10 particles with the inverse-cube repulsion 1/r³ in a periodic 2D cell

10 identical classical particles lie in a periodic cell of area 10, which is a 1 : √3 rectangle. They and their images interact by v(r) = 1/r³. Enclose e₀, the least value of the energy per particle e.

Bounds, including those on the frustration, are rounded outwards (lower ones down, upper ones up). Gaps come from the printed bounds.

The edges are 2.403, 4.162, and the wave exp(2πik·x) with indices (n₁ n₂) has k² = q/17.321, where q = 3n₁² + n₂². Take Ewald's split v = s + w with s = ∫ exp(−τr²) τ^(1/2) dτ/Γ(3/2) over τ > π, and let a hat denote the Fourier transform. Then e = b + ½ Σ s(r) + ½ Σ m ŵ(k). The first sum is over a particle's partners and images, averaged over particles, and the second over k ≠ 0, with m = |Σ exp(2πik·x)|²/100. The constant is b = [ŵ(0) − w(0)]/2 = 4.1888. Both sums are nonnegative, so e₀ ≥ 4.188.

A Bravais lattice fits if its reciprocal basis has integer indices with determinant ±10. The best found are:
basis | q | first three r (partners) | ½ Σ s | ½ Σ m ŵ | e, at most
(2 2) (2 −3) | 16, 21 | 0.961 (2), 1.101 (2), 1.201 (2) | 0.1943 | 0.1224 | 4.506
(2 −2) (1 4) | 16, 19 | 0.961 (2), 1.047 (2), 1.338 (2) | 0.208 | 0.130 | 4.527
(2 1) (0 5) | 13, 25 | 0.866 (2), 1.201 (2), 1.271 (2) | 0.323 | 0.185 | 4.697
(1 3) (3 −1) | 12, 28 | 0.832 (2), 1.271 (4), 1.665 (2) | 0.409 | 0.224 | 4.822
None of 304 numerical descents beats the first.

Following Delsarte and Yudin, move a function g(x) = Σ g_k cos(2πk·x)/10 from the first sum to the second. Both stay nonnegative if g lies below s summed over images and g_k ≥ −ŵ(k), and the bound rises by [g₀ − g(0)]/2. Linear programs find g, and Taylor bounds on boxes prove the inequality. Gaps are relative to the 0.317 between b and the upper bound. Unused waves have g_k = 0, so their ½ Σ m ŵ is dropped, which is listed for the best trial on the same scale. The relaxed (dual) optimum can give an unused wave an impossible m ≤ −0.002, and the first with k² < 5.5 is named.
q up to | waves | lower bound | gap | dropped | violated | seconds
4 | 10 | 4.238 | 85% | 39% | m(1 2) = −0.50 | 0.2
9 | 16 | 4.329 | 56% | 39% | m(1 3) = −0.31 | 0.2
19 | 36 | 4.428 | 25% | 12% | m(1 5) = −0.067 | 0.1
37 | 70 | 4.477 | 9.1% | under 0.1% | m(1 6) = −0.18 | 0.2
57 | 106 | 4.481 | 7.9% | under 0.1% | m(4 4) = −0.035 | 0.3
84 | 160 | no gain | – | under 0.1% | m(3 8) = −0.048 | 0.1
So 4.481 ≤ e₀ ≤ 4.506.

Some waves of the best certificate, with m averaged over those related by symmetry (uncertified; 0 means zero within the solvers' tolerance):
indices | number | q | k | ŵ | ŵ + g_k | m, relaxed | m, trial
(0 1) | 2 | 1 | 0.240 | 5.29 | 5.89 | 0 | 0
(1 0) | 2 | 3 | 0.416 | 2.42 | 2.74 | 0 | 0
(0 2) | 2 | 4 | 0.481 | 1.75 | 1.97 | 0 | 0
(1 1) | 4 | 4 | 0.481 | 1.75 | 1.94 | 0 | 0
(1 2) | 4 | 7 | 0.636 | 0.743 | 0.713 | 0 | 0
(0 3) | 2 | 9 | 0.721 | 0.442 | 0.407 | 0 | 0
(1 3) | 4 | 12 | 0.832 | 0.212 | 0.0943 | 0 | 0
(2 0) | 2 | 12 | 0.832 | 0.212 | 0.0682 | 0 | 0
(2 1) | 4 | 13 | 0.866 | 0.167 | 0.0420 | 0 | 0
(0 4) | 2 | 16 | 0.961 | 0.0834 | 0 | 0.025 | 0
(2 2) | 4 | 16 | 0.961 | 0.0834 | 0 | 0.37 | 0.50
(1 4) | 4 | 19 | 1.047 | 0.0425 | 0 | 0.23 | 0
(2 3) | 4 | 21 | 1.101 | 0.0274 | 0 | 0.44 | 0.50
(0 5) | 2 | 25 | 1.201 | 0.0116 | 0 | 0.64 | 1
(3 0) | 2 | 27 | 1.249 | 0.00756 | 0.00051 | 0 | 0
(1 5) | 4 | 28 | 1.271 | 0.00612 | 0.025 | 0 | 0
(2 4) | 4 | 28 | 1.271 | 0.00612 | 0.011 | 0 | 0
(3 1) | 4 | 28 | 1.271 | 0.00612 | 0 | 0.22 | 0
Over all waves, and from unrounded values, the trial's ½ Σ (ŵ + g_k) m is under 1% of the gap, and its pairs' s − g is the rest.

The infinite triangular crystal has e = 4.4464. This cell provably frustrates it, by between 0.034 and 0.060 per particle.